A particle in a polyiamond of 44 triangles

·· ·· ▼A ▲B ▼C ▲D ▼E ·· ··
▲F ▼G ▲H ▼I ▲J ▼K ▲L ▼M ··
▼N ▲O ▼P ▲Q ▼R ▲S ▼T ▲U ▼V
▲W ▼X ▲Y ▼Z ▲a ▼b ▲c ▼d ▲e
▼f ▲g ▼h ▲i ▼j ▲k ▼l ▲m ▼n
·· ▼o ·· ▼p ·· ▼q ▲r ·· ··

These equilateral triangles of side 1 are joined along their common edges. Bound the lowest eigenvalue λ₁ of the continuum −∇² with hard walls. How much must be known about the higher levels?

Bounds are rounded outwards (lower ones down, upper ones up), and the tabulated levels μ are rounded down and Ritz values up. Gaps come from the printed bounds.

The area is 11√3, so Faber–Krahn gives λ₁ ≥ 0.9535. Along the three lattice directions, chord lengths ℓ are at most (6, 5, 5) in Q, R and Z; (5, 5, 5) in P, S, T, a, b and j; (6, 5, 4) in J, K, Y and h. Each chord costs at least π²/ℓ², |∇ψ|² is 2/3 of the three squared derivatives' sum, and no triangle, listed or not, has a smaller Σ1/ℓ² than the first, so λ₁ ≥ (2π²/3)(1/36 + 1/25 + 1/25) ≥ 0.7091.

Crouzeix–Raviart functions are linear on each triangle and match only at edge midpoints. Their lowest level μ obeys μu = 16u − 4s, where s sums u over the other edges of an edge's two triangles. By Collatz–Wielandt, the largest s/u for any positive u on the 54 inner edges bounds μ from below:

edge | u | s | s/u ≤
AB | 19 | 24 + 46 = 70 | 3.685
BC | 24 | 19 + 46 + 23 = 88 | 3.667
BI | 46 | 19 + 24 + 58 + 70 = 171 | 3.718
CD | 23 | 24 + 18 + 44 = 86 | 3.740
DE | 18 | 23 + 44 = 67 | 3.723
DK | 44 | 23 + 18 + 69 + 55 = 165 | 3.750
FG | 14 | 13 + 37 = 50 | 3.572
FN | 13 | 14 + 34 = 48 | 3.693
GH | 37 | 14 + 58 + 65 = 137 | 3.703
HI | 58 | 46 + 37 + 65 + 70 = 218 | 3.759
HP | 65 | 37 + 58 + 63 + 86 = 244 | 3.754
IJ | 70 | 46 + 58 + 69 + 89 = 262 | 3.743
JK | 69 | 44 + 70 + 89 + 55 = 258 | 3.740
JR | 89 | 70 + 69 + 98 + 97 = 334 | 3.753
KL | 55 | 44 + 69 + 31 + 61 = 205 | 3.728
LM | 31 | 55 + 61 = 116 | 3.742
LT | 61 | 55 + 31 + 83 + 59 = 228 | 3.738
NO | 34 | 13 + 63 + 52 = 128 | 3.765
OP | 63 | 65 + 34 + 52 + 86 = 237 | 3.762
OX | 52 | 34 + 63 + 35 + 63 = 195 | 3.750
PQ | 86 | 65 + 63 + 98 + 97 = 323 | 3.756
QR | 98 | 89 + 86 + 97 + 97 = 369 | 3.766
QZ | 97 | 86 + 98 + 85 + 96 = 365 | 3.763
RS | 97 | 89 + 98 + 83 + 95 = 365 | 3.763
ST | 83 | 61 + 97 + 95 + 59 = 312 | 3.760
Sb | 95 | 97 + 83 + 95 + 82 = 357 | 3.758
TU | 59 | 61 + 83 + 29 + 48 = 221 | 3.746
UV | 29 | 59 + 48 = 107 | 3.690
Ud | 48 | 59 + 29 + 59 + 32 = 179 | 3.730
WX | 35 | 52 + 15 + 63 = 130 | 3.715
Wf | 15 | 35 + 20 = 55 | 3.667
XY | 63 | 52 + 35 + 85 + 64 = 236 | 3.747
YZ | 85 | 97 + 63 + 64 + 96 = 320 | 3.765
Yh | 64 | 63 + 85 + 41 + 52 = 241 | 3.766
Za | 96 | 97 + 85 + 95 + 83 = 360 | 3.750
ab | 95 | 95 + 96 + 83 + 82 = 356 | 3.748
aj | 83 | 96 + 95 + 60 + 60 = 311 | 3.747
bc | 82 | 95 + 95 + 59 + 59 = 308 | 3.757
cd | 59 | 48 + 82 + 59 + 32 = 221 | 3.746
cl | 59 | 82 + 59 + 49 + 32 = 222 | 3.763
de | 32 | 48 + 59 + 12 = 119 | 3.719
en | 12 | 32 + 12 = 44 | 3.667
fg | 20 | 15 + 41 + 17 = 73 | 3.650
gh | 41 | 64 + 20 + 17 + 52 = 153 | 3.732
go | 17 | 20 + 41 = 61 | 3.589
hi | 52 | 64 + 41 + 60 + 30 = 195 | 3.750
ij | 60 | 83 + 52 + 30 + 60 = 225 | 3.750
ip | 30 | 52 + 60 = 112 | 3.734
jk | 60 | 83 + 60 + 49 + 32 = 224 | 3.734
kl | 49 | 59 + 60 + 32 + 32 = 183 | 3.735
kq | 32 | 60 + 49 + 9 = 118 | 3.688
lm | 32 | 59 + 49 + 12 = 120 | 3.750
mn | 12 | 12 + 32 = 44 | 3.667
qr | 9 | 32 | 3.556

So μ ≥ 16 − 4×241/64 = 15/16, from Yh. Liu's bound 1/λ₁ ≤ 1/μ + (0.1893h)² allows for what such functions miss on triangles of side h. With h = 1 it gives λ₁ ≥ 0.9070. From above, take a continuous piecewise linear ψ with these values on the lattice with h = 1/2, where dots lie on the wall:

         ·   ·   ·   ·   ·   ·   ·
           ·   2   3   3   2   ·
     ·   ·   ·   6   8   6   ·   ·   ·
   ·   3   6   9  12  11   8   3   ·
 ·   3   7  12  16  16  14   9   ·   ·   ·
   ·   6  12  17  19  18  14   8   3   ·
     ·   9  15  19  20  18  13   7   ·
   ·   6  12  16  18  18  15  10   5   ·
 ·   3   7  11  14  14  13  10   6   2   ·
   ·   3   6   8   8   8   7   5   2   ·
     ·   2   ·   3   ·   3   ·   ·   ·
       ·   ·   ·   ·   ·   1   ·
         ·       ·       ·   ·   ·

With Σψ² = 7301 and Σψψ′ = 20182 over neighbouring pairs, λ₁ ≤ 32(21903 − 20182)/(21903 + 20182) ≤ 1.309. On finer meshes, the same two methods give:

h | edges | μ | lower | upper | gap/upper | time
1/2 | 240 | 1.1159 | 1.104 | 1.296 | 15% | 20 ms
1/4 | 1008 | 1.1631 | 1.160 | 1.235 | 6.1% | 30 ms
1/8 | 4128 | 1.182 | 1.181 | 1.212 | 2.6% | 90 ms
1/16 | 16704 | 1.1905 | 1.190 | 1.203 | 1.1% | 1.2 s (also bounding λ₂ to λ₅)

The finest mesh also proves λ₂ ≥ ρ = 2.86. For a normalized trial state u of energy Λ < ρ and a field σ with div σ = −Λu, let η² = ∫|σ − ∇u|². Lehmann–Goerisch gives 1/λ₁ ≤ 1/Λ + ρη²/(Λ²(ρ − Λ)).

degree | triangles | η² | lower | upper Λ | gap/upper | time
2 | 176 | 0.0237 | 1.173 | 1.213 | 3.3% | 10 ms
4 | 176 | 0.0061 | 1.189 | 1.2003 | 0.94% | 40 ms
2 | 352, graded | 0.0030 | 1.1939 | 1.1991 | 0.43% | 30 ms
4 | 528, graded | 2.9×10⁻⁵ | 1.196454 | 1.196504 | 0.0042% | 0.1 s

Keep degree 4 without grading, whose lowest Ritz values are 1.2003, 2.889, 3.001 and 4.947. With n states, ρ must bound level n + 1 and exceed the n-th of these.

n | source of ρ | ρ | λ₁ ≥ | gap/1.2003
1 | two equal discs (Krahn–Szegő) | 1.90 | 1.183 | 1.4%
1 | h = 1/2 | 2.62 | 1.189 | 0.94%
1 | h = 1/4 | 2.79 | 1.189 | 0.94%
1 | h = 1/16 | 2.86 | 1.189 | 0.94%
2 | h = 1/16 | 2.97 | 1.190 | 0.86%
4 | h = 1/16 | 5.42 | 1.1924 | 0.66%